Charge transfer with three strictly correlated electrons on 8 sites of a simple cubic lattice

A finite lattice model has three electrons, at most one per site. The sites are A (0,0,0), B (0,1,0), C (5,0,0), D (5,0,1), E (6,0,1), F (4,1,1), G (5,1,1), H (5,2,1). The Coulomb pair energy 120/r is rounded to w = 120, 85, 69, 60, 54, 29, 28, 24, 24, 23, 22, 20, 19 at squared distances r² = 1, 2, 3, 4, 5, 17, 18, 25, 26, 27, 30, 37, 38. For 0 ≤ x ≤ 0.5 the mean occupations are ρ = A 0.7 − x, B 0.5, C 0.7 − x, D x, E 0.1 + x, F 0.5 − x, G x, H 0.5. A plan is a mixture of configurations (lists of occupied sites) with these means, and V(x) is the least mean repulsion of any plan.

The pair energies are
    B  C   D   E  F   G   H
A 120 24  24  20 28  23  22
B     24  23  19 29  24  23
C        120  85 69  85  54
D            120 85 120  60
E                54  85  54
F                   120  85
G                       120

Lower bounds. For a potential u on the sites, let c be the least of repulsion minus summed u over the 56 configurations. Averaging over a plan gives V(x) ≥ c + Σ u_i ρ_i(x), a line of slope u_D + u_E + u_G − u_A − u_C − u_F. Each u below is optimal at the stated x, and a configuration that attains c is in brackets.
1. At x = 0, u = (75, 76, 20, 25, 0, 46, 36, 25) has c = 177 − 197 = −20 (ABF) and Σuρ = 140 − 80x, so V ≥ 120 − 80x.
2. At x = 0.5, u = (0, 0, 126, 167, 128, 124, 170, 109) has c = 167 − 337 = −170 (ADG) and Σuρ = 217.5 + 215x, so V ≥ 47.5 + 215x.
3. Lines 1 and 2 cross at x ≈ 0.25, where u = (0, 0, 97, 103, 93, 97, 123, 91) has c = 132 − 220 = −88 (ACG) and Σuρ = 171.2 + 125x, so V ≥ 83.2 + 125x.
4. Lines 1 and 3 cross at x ≈ 0.18, where u = (54, 55, 20, 25, 0, 21, 32, 0) has c = 167 − 141 = 26 (ABG) and Σuρ = 89.8 − 38x, so V ≥ 115.8 − 38x.
5. Lines 2 and 3 cross at x ≈ 0.40, where u = (0, 0, 106, 121, 102, 106, 132, 91) has c = 132 − 238 = −106 (ACG) and Σuρ = 182.9 + 143x, so V ≥ 76.9 + 143x.
6. Lines 2 and 5 cross at x ≈ 0.41, where u = (0, 0, 126, 161, 122, 124, 170, 109) has c = 132 − 296 = −164 (ACG) and Σuρ = 216.9 + 203x, so V ≥ 52.9 + 203x.

Upper bounds. At both ends, and wherever the highest line changes, a plan attains it:
x = 0: 0.5 ACH + 0.2 ABF + 0.2 BCF + 0.1 BEF costs 0.5·100 + 0.2·177 + 0.2·122 + 0.1·102 = 120.
Lines 1 and 4, x = 4.2/42 = 0.1: 0.4 ACH + 0.2 BEF + 0.1 ABG + 0.1 ACF + 0.1 BCF + 0.1 BDH costs 0.4·100 + 0.2·102 + 0.1·167 + 0.1·121 + 0.1·122 + 0.1·106 = 112.
Lines 4 and 3, x = 32.6/163 = 0.2: 0.3 ACH + 0.3 BEF + 0.2 ACG + 0.2 BDH costs 0.3·100 + 0.3·102 + 0.2·132 + 0.2·106 = 108.2.
Lines 3 and 5, x = 6.3/18 = 0.35: 0.35 BDH + 0.2 ACG + 0.15 AEG + 0.15 BEF + 0.15 CEH costs 0.35·106 + 0.2·132 + 0.15·128 + 0.15·102 + 0.15·193 = 126.95.
Lines 5 and 6, x = 24/60 = 0.4: 0.4 BDH + 0.2 AEG + 0.1 ACG + 0.1 BEG + 0.1 CEF + 0.1 CEH costs 0.4·106 + 0.2·128 + 0.1·132 + 0.1·128 + 0.1·208 + 0.1·193 = 134.1.
Lines 6 and 2, x = 5.4/12 = 0.45: 0.3 BDH + 0.25 AEG + 0.2 CEH + 0.15 BDG + 0.05 BEG + 0.05 CEF costs 0.3·106 + 0.25·128 + 0.2·193 + 0.15·167 + 0.05·128 + 0.05·208 = 144.25.
x = 0.5: 0.2 AEG + 0.2 BDG + 0.2 BDH + 0.2 CEH + 0.1 BEG + 0.1 DEH costs 0.2·128 + 0.2·167 + 0.2·106 + 0.2·193 + 0.1·128 + 0.1·234 = 155.
Mixing neighbouring plans attains it in between, so V is exact throughout. Its greatest sag below its end-to-end chord is 25.8, and relative to that the largest gap was 53% with 2 lines, 13% with 3, 3.3% with 4 and 1.9% with 5.

At a kink two potentials are optimal, so their difference stops a combination of counts n from fluctuating:
x | slope | in every optimal plan
0.1 | −80 → −38 | 25n(FH) + 21n(AB) + 4n(G) = 46, and also n(ABFH) = 2
0.2 | −38 → 125 | 2n(E) − 13n(D) − 14n(C) − 15n(F) − 145n(A) − 146n(B) = −159, and also n(AB) = 1
0.35 | 125 → 143 | n(D) − n(ABH) = −1
0.4 | 143 → 203 | 20n(D) + 19n(G) + 10n(CE) + 9n(FH) = 29
0.45 | 203 → 215 | n(DE) = 1
For any bias b between −38 and 125, V(x) − bx is least at x = 0.2.